Bounds on BLiH⁷⁺ (isosceles triangle with apex angle 90°, R = 0.8 bohr) carried over from other molecules

Two electrons move in the continuum around fixed nuclei: B and Li are each a distance R from H, at an angle of 90°, where R = 0.8. In atomic units Ĥ = h₁ + h₂ + 1/r₁₂, with h = −∇²/2 − 5/r_B − 1/r_H − 3/r_Li. Energies omit the nuclear repulsion, 3/0.8 + 5/0.8 + 15/1.1314 ≈ 23.258. The point group is Cs, with B at (0.44, 0, 0), H at (−0.20, −0.48, 0) and Li at (−0.68, 0.16, 0). How well do certified results for other charges and sizes bound the energy E of its lowest singlet and triplet, with no new integral?

Bounds are rounded outwards (lower ones down, upper ones up), with L/κ and its weighted sum rounded down and the cost of missing charge up. Percentages come from the printed numbers.

Let another molecule have the certified lower bound L, and fit on some of these centres when enlarged κ times. Scaling gives κT − ΣZ/r + 1/r₁₂ ≥ L/κ with its charges Z, where T is the kinetic energy. From a library of solved molecules of comparable charge and size, a linear program picks some, with weights w that use no more repulsion than Ĥ has (Σw ≤ 1), and leave a share t = 1 − Σwκ ≥ 0 of T. If charges totalling z are missing once w is rounded down, they and tT are bounded like a hydrogenic atom, which costs z²/t for singlets and 5z²/(8t) for triplets. Then E is at least Σ wL/κ less that cost. Each row names a molecule, its charges and the centres that it is put on, and κ is the first two centres' distance here over that in the molecule (rounded up if irrational).

singlets of diatomics | L | κ | Z at B | Z at H | Z at Li | L/κ | w
LiHe³⁺ (3, 2) on B, H | −10.109 | 0.8/1.5 = 8/15 | 3 | 2 | 0 | −18.955 | 0.088
BeLi⁵⁺ (4, 3) on B, Li | −18.705 | 1.131371/1.25 ≈ 0.9051 | 4 | 0 | 3 | −20.667 | 0.493
CB⁹⁺ (6, 5) on B, H | −51.191 | 0.8/0.6 = 4/3 | 6 | 5 | 0 | −38.394 | 0.164
NC¹¹⁺ (7, 6) on B, Li | −56.939 | 1.131371/1 ≈ 1.13138 | 7 | 0 | 6 | −50.328 | 0.253
weighted sum |  | 0.99805344 | 4.991 | 0.996 | 2.997 | −30.8865 | 0.998

With z = 0.009 + 0.004 + 0.003 and t = 0.00194656, E ≥ −30.8865 − 0.1316 = −31.0181.

singlets of up to three centres | L | κ | Z at B | Z at H | Z at Li | L/κ | w
BeLiH⁶⁺ (4, 1, 3) on B, H, Li | −20.150 | 0.8/1 = 0.8 | 4 | 1 | 3 | −25.188 | 1
weighted sum |  | 0.8 | 4 | 1 | 3 | −25.1880 | 1

With z = 1 and t = 0.2, E ≥ −25.1880 − 5.0000 = −30.1880. From above, the library's best singlet trial function for this shape, that of BeHeH⁵⁺ (4, 1, 2) on B, H, Li, with κ = 0.8, has T ≤ 13.371, 1/r₁₂ ≤ 2.143 and Σ1/r ≥ 7.251 at B, 2.115 at H and 1.491 at Li, so E ≤ 13.371/0.8² + (2.143 − 5·7.251 − 2.115 − 3·1.491)/0.8 ≤ −29.982.

triplets of diatomics | L | κ | Z at B | Z at H | Z at Li | L/κ | w
LiHe³⁺ (3, 2) on B, H | −9.062 | 0.8/1.5 = 8/15 | 3 | 2 | 0 | −16.992 | 0.191
BeLi⁵⁺ (4, 3) on B, Li | −17.246 | 1.131371/1.25 ≈ 0.9051 | 4 | 0 | 3 | −19.055 | 0.367
BLi⁶⁺ (5, 3) on B, Li | −21.731 | 1.131371/1.5 ≈ 0.75425 | 5 | 0 | 3 | −28.812 | 0.117
N₂¹²⁺ (7, 7) on B, Li | −65.329 | 1.131371/0.8 ≈ 1.41422 | 7 | 0 | 7 | −46.195 | 0.22
OC¹²⁺ (8, 6) on B, H | −74.797 | 0.8/0.5 = 1.6 | 8 | 6 | 0 | −46.749 | 0.102
weighted sum |  | 59796841/60000000 | 4.982 | 0.994 | 2.992 | −28.5410 | 0.997

With z = 0.018 + 0.006 + 0.008 and t = 203159/60000000, E ≥ −28.5410 − 0.1891 = −28.7301.

triplets of up to three centres | L | κ | Z at B | Z at H | Z at Li | L/κ | w
BeLiH⁶⁺ (4, 1, 3) on B, H, Li | −18.821 | 0.8/1 = 0.8 | 4 | 1 | 3 | −23.527 | 0.697
B₃¹³⁺ (5, 5, 5) on B, H, Li | −55.265 | 0.8/0.6 = 4/3 | 5 | 5 | 5 | −41.449 | 0.027
CHeH⁷⁺ (6, 1, 2) on B, H, Li | −29.082 | 0.8/0.8 = 1 | 6 | 1 | 2 | −29.082 | 0.167
NeBe¹²⁺ (10, 4) on B, Li | −82.506 | 1.131371/0.5 ≈ 2.26275 | 10 | 0 | 4 | −36.463 | 0.102
OB¹¹⁺ (8, 5) on B, Li | −56.676 | 1.131371/1 ≈ 1.13138 | 8 | 0 | 5 | −50.095 | 0.005
weighted sum |  | 0.9970574 | 4.985 | 0.999 | 2.993 | −26.3439 | 0.998

With z = 0.015 + 0.001 + 0.007 and t = 0.0029426, E ≥ −26.3439 − 0.1124 = −26.4563. From above, the library's best triplet trial function for this shape, that of LiHeH⁴⁺ (3, 1, 2) on B, H, Li, with κ = 0.64, has T ≤ 6.823, 1/r₁₂ ≤ 0.620 and Σ1/r ≥ 3.662 at B, 1.793 at H and 2.543 at Li, so E ≤ 6.823/0.64² + (0.620 − 5·3.662 − 1.793 − 3·2.543)/0.64 ≤ −25.704.

Solving this system directly shows the losses. In brackets is each bound's distance from the direct upper bound, relative to the ionization energy (the ion's ground energy, from a separate trial function, less this level's upper bound: −16.459 + 30.002 = 13.543 for ¹A′, −16.459 + 25.792 = 9.333 for ³A′):

spin | direct enclosure | direct, without electron repulsion | carried lower bounds | carried upper bound
singlet | [−30.0028959, −30.0028465] | −32.968 (22%) | −31.0181 (7.5%), −30.1880 (1.4%) | −29.982 (0.15%)
triplet | [−25.793199, −25.792984] | −26.824 (11%) | −28.7301 (31%), −26.4563 (7.1%) | −25.704 (0.95%)

The carried bounds alone put the triplet at least 3.5257 above the singlet.